First stop band of a dielectric stack of five layers

An infinite stack of period 1 has thicknesses d = 0.3, 0.25, 0.25, 0.1 and 0.1 and permittivities ε = 16, 5, 9, 4 and 5. Let ν be the period over the vacuum wavelength, and λ = (2πν)². At normal incidence −(p u′)′ = λ w u, with p = 1 and w = ε. Bound the edges ν₁ and ν₂ of the first gap.

Bounds are rounded outwards (lower ones down, upper ones up). Percentages come from the printed numbers, and those after “at least” are rounded down.

The edges are the two lowest antiperiodic eigenvalues λⱼ = 1/xⱼ, and by Hadamard's theorem the period's transfer matrix has (2 + tr T)/4 = Π(1 − λxⱼ). A layer with r = d/p, m = wd and φ² = λrm multiplies (u, pu′) by [[cos φ, r sin φ/φ], [−λm sin φ/φ, cos φ]]. The running product T is a power series with exact rational coefficients, shown here cut short and rounded:

through layer | r | m | T₁₁ | T₁₂ | T₂₁ | T₂₂
1 | 0.3 | 4.8 | 1 − 0.72λ + 0.0864λ² | 0.3 − 0.072λ | −4.8λ + 1.152λ² | 1 − 0.72λ + 0.0864λ²
2 | 0.25 | 1.25 | 1 − 2.0763λ + 0.55347λ² | 0.55 − 0.31190λ | −6.05λ + 2.8671λ² | 1 − 1.2513λ + 0.31250λ²
3 | 0.25 | 2.25 | 1 − 3.87λ + 2.0092λ² | 0.8 − 0.80283λ | −8.3λ + 9.4512λ² | 1 − 2.77λ + 1.4954λ²
4 | 0.1 | 0.4 | 1 − 4.72λ + 3.0373λ² | 0.9 − 1.0965λ | −8.7λ + 11.168λ² | 1 − 3.11λ + 1.8741λ²
5 | 0.1 | 0.5 | 1 − 5.615λ + 4.2794λ² | 1 − 1.4308λ | −9.2λ + 13.750λ² | 1 − 3.585λ + 2.5040λ²

The full, unrounded product has
(2 + tr T)/4 ≈ 1 − 2.3 λ + 1.695848 λ² − 0.4917773 λ³ + 0.07589590 λ⁴ − 0.007268098 λ⁵ + …

The xⱼ are the Green's operator's eigenvalues, all positive, and Newton's identities give its traces sₙ = Σ xⱼⁿ:
s₁ = Σr Σm/4 = 1×9.2/4 = 2.3
s₂ ≈ 2.3 s₁ − 1.695848 × 2 ≈ 1.898304
s₃ ≈ 2.3 s₂ − 1.695848 s₁ + 0.4917773 × 3 ≈ 1.940981
s₄ ≈ 2.3 s₃ − 1.695848 s₂ + 0.4917773 s₁ − 0.07589590 × 4 ≈ 2.072525
s₅ ≈ 2.3 s₄ − 1.695848 s₃ + 0.4917773 s₂ − 0.07589590 s₁ + 0.007268098 × 5 ≈ 2.270521

Since x₁ ≤ s₁, ν₁ ≥ 0.104 (Lyapunov, Krein). The ratio sₙ/sₙ₋₁ bounds x₁ from below, being a weighted mean of the xⱼ. Likewise the roots of (s₃ − xs₂)(s₅ − xs₄) = (s₄ − xs₃)² are Ritz values, and bound x₁ and x₂ from below. From these s₂ to s₅, x² − 1.72229x + 0.669232 ≈ 0, so x₁ ≥ 1.1301 and x₂ ≥ 0.592. Each leaves less of s₅ for the other: x₁⁵ + x₂⁵ ≤ s₅, with x₂ ≤ x₁, gives x₁ ≤ 1.1706 and x₂ ≤ 0.844. The exact traces confirm all four. Without rounding, in terms of ν = 1/(2π√x), and ending at other traces, against a true gap of about 0.03744 (uncertified, from the roots of 2 + tr T):

last trace | ν₁ | ν₂ | share of the gap proved
1 | ≥ 0.104 | ≥ 0.148 | none
2 | [0.135, 0.176] | ≥ 0.161 | none
3 | [0.142, 0.158] | ≥ 0.162 | 10.7%
4 | [0.1453, 0.1534] | [0.165, 0.376] | 31.0%
5 | [0.1471, 0.1498] | [0.173, 0.207] | 62.0%
6 | [0.14796, 0.14829] | [0.1823, 0.1882] | 90.8%
7 | [0.148084, 0.148114] | [0.18503, 0.18589] | 98.6%
8 | [0.1480951, 0.1480978] | [0.18546, 0.18559] | 99.8%
9 | [0.1480960, 0.1480964] | [0.185525, 0.185543] | 99.97%

Nine traces take 33 ms and forbid 0.1480964 < ν < 0.185525, a band 22% as wide as its central frequency. By their upper bounds, the two edges supply at least 50% and 31% of s₁, and 79% and 20% of s₃. The travel time is Σ√(rm) ≈ 1.20 + 0.559 + 0.750 + 0.200 + 0.224, so Bragg's condition gives ν ≈ 0.170, inside the gap.